Bosons at fillings 2/3, 3/2 and 4 of the lowest Landau level, with V₀ = 1, V₂ = 0.1 and V₆ = 0.2

Spinless bosons on the infinite plane are confined to the lowest Landau level, with ν particles per flux quantum. A pair with relative angular momentum m costs Vₘ, with V₀ = 1, V₂ = 0.1 and V₆ = 0.2, and all others zero. We bound e, the least energy per particle, in this projected model.

Bounds are rounded outwards: lower ones down, and upper ones (the trial states' energies) up. Gaps and percentages come from the printed numbers.

The guiding centres Rⱼ have a structure factor s = ⟨|Σⱼ exp(ik·Rⱼ)|²⟩/N ≥ 0, averaged over angles and without the mean density's peak. Write x = k² and [f] = ∫s f exp(−x/2) dx. A particle has on average aₘ = 2ν − 2(−1)ᵐ + [Lₘ] ≥ 0 partners of relative angular momentum m, with Laguerre's Lₘ(x). The statistics make aₘ = 0 for odd m. With U = L₀ + 0.1L₂ + 0.2L₆ = 13/10 − (7/5)x + (31/20)x² − (2/3)x³ + (1/8)x⁴ − (1/100)x⁵ + (1/3600)x⁶, e = ½ΣVₘaₘ = 1.3ν − 1.3 + [U]/2. Since s ≥ 0, any W ≤ U has [W] ≤ [U]. A certificate is a W whose moment the constraints bound from below. Interval arithmetic proves each inequality for all x > 0.

ν = 2/3.
W = 0.082L₀ − 0.328L₁ − 0.019L₃ + 0.003L₅ + 0.2L₆ = −0.062 − 0.83x + 2.973x²/2 − 4.011x³/6 + 3.015x⁴/24 − 1.203x⁵/120 + 0.2x⁶/720 ≤ U

x | 0.5 | 1 | 2 | 4 | 5.7 | 13
U | 0.912 | 0.899 | 1.064 | 0.731 | 1.525 | −21.64
W | −0.181 | 0.042 | 0.583 | 0.650 | 1.519 | −21.78

So [W] = 1.252 + 0.124ν + 0.082a₀ + 0.2a₆, and e ≥ −13/30 + 1001/1500 = 0.234.

ν = 3/2.
W = −0.345L₁ − 0.018L₃ + 0.002L₅ + 0.2L₆ = −0.161 − 0.811x + 2.966x²/2 − 4.002x³/6 + 3.01x⁴/24 − 1.202x⁵/120 + 0.2x⁶/720 ≤ U

x | 0.5 | 1 | 2 | 4 | 6.1 | 13.2
U | 0.912 | 0.899 | 1.064 | 0.731 | 2.039 | −23.53
W | −0.272 | −0.040 | 0.517 | 0.622 | 2.039 | −23.69

So [W] = 1.122 + 0.322ν + 0.2a₆, and e ≥ 0.65 + 0.8025 = 1.4525.

ν = 4.
W = −0.33L₁ − 0.01L₃ + 0.01L₅ + 0.19L₆ = −0.14 − 0.83x + 2.92x²/2 − 3.89x³/6 + 2.9x⁴/24 − 1.15x⁵/120 + 0.19x⁶/720 ≤ U

x | 0.5 | 1 | 2 | 4 | 5.5 | 7 | 13
U | 0.912 | 0.899 | 1.064 | 0.731 | 1.314 | 3.519 | −21.64
W | −0.264 | −0.047 | 0.497 | 0.608 | 1.237 | 3.312 | −21.94

So [W] = 1.04 + 0.28ν + 0.19a₆, and e ≥ 3.9 + 1.08 = 4.98.

From above, a condensate with one vortex in each cell of area 2π has e = νΣU(G²) exp(−G²/2), over all reciprocal vectors. The triangular lattice's first shells, of six each, have G² = 4π/√3 times 1, 3 and 4, where U = 3.966, 2570 and 33730. The table sums all shells, unrounded, and its rectangular lattice is the best of 93 shapes tried. Laughlin's 1/p state has aₘ = 0 for m < p, so its energy is at most the largest that the constraints then allow.

State | ν = 2/3 | ν = 3/2 | ν = 4
triangular vortex lattice | 1.55 | 3.49 | 9.30
square vortex lattice | 1.20 | 2.69 | 7.15
rectangular vortex lattice, sides 1 : √2.75 | 1.05 | 2.36 | 6.29
domains of Laughlin's 1/2 and a vortex lattice | 1.10 (lattice at ν = 3/4) | 2.63 (lattice at ν = 7/4) | –

Optimized lower bounds follow, first from the pair constraints up to a given m, and last with one group of them left out.

Constraints | ν = 2/3 | ν = 3/2 | ν = 4 | Time
m ≤ 6 | 0.23 | 1.45 | 5.11 | 0.02 s
m ≤ 7 | 0.24 | 1.45 | 5.11 | 0.03 s
m ≤ 11 | 0.24 | 1.45 | 5.11 | 0.04 s
m ≤ 15 | 0.24 | 1.45 | 5.11 | 0.06 s
m ≤ 19 | 0.24 | 1.45 | 5.11 | 0.08 s
m ≤ 19 without the statistics' zeros | 0 | 0.57 | 3.43 | –
m ≤ 19 without aₘ ≥ 0 | −0.38 | 0.74 | 4.08 | –

With gaps relative to the best trial energy:
At ν = 2/3, 0.24 ≤ e ≤ 1.05 (77%).
At ν = 3/2, 1.4525 ≤ e ≤ 2.36 (38%).
At ν = 4, 5.11 ≤ e ≤ 6.29 (19%).

The first amplitudes at the relaxations' optima are uncertified, and 0 means under 0.0005.

m | 0 | 2 | 4 | 6
ν = 2/3: aₘ with pair constraints | 0 | 4.84 | 1.55 | 0
in the best trial state | 1.75 | 2.52 | 4.44 | 0.45
ν = 3/2: aₘ with pair constraints | 1.98 | 9.41 | 4.29 | 0
in the best trial state | 3.95 | 5.67 | 10.00 | 1.01
ν = 4: aₘ with pair constraints | 8.02 | 22.16 | 15.02 | 0
in the best trial state | 10.53 | 15.11 | 26.66 | 2.69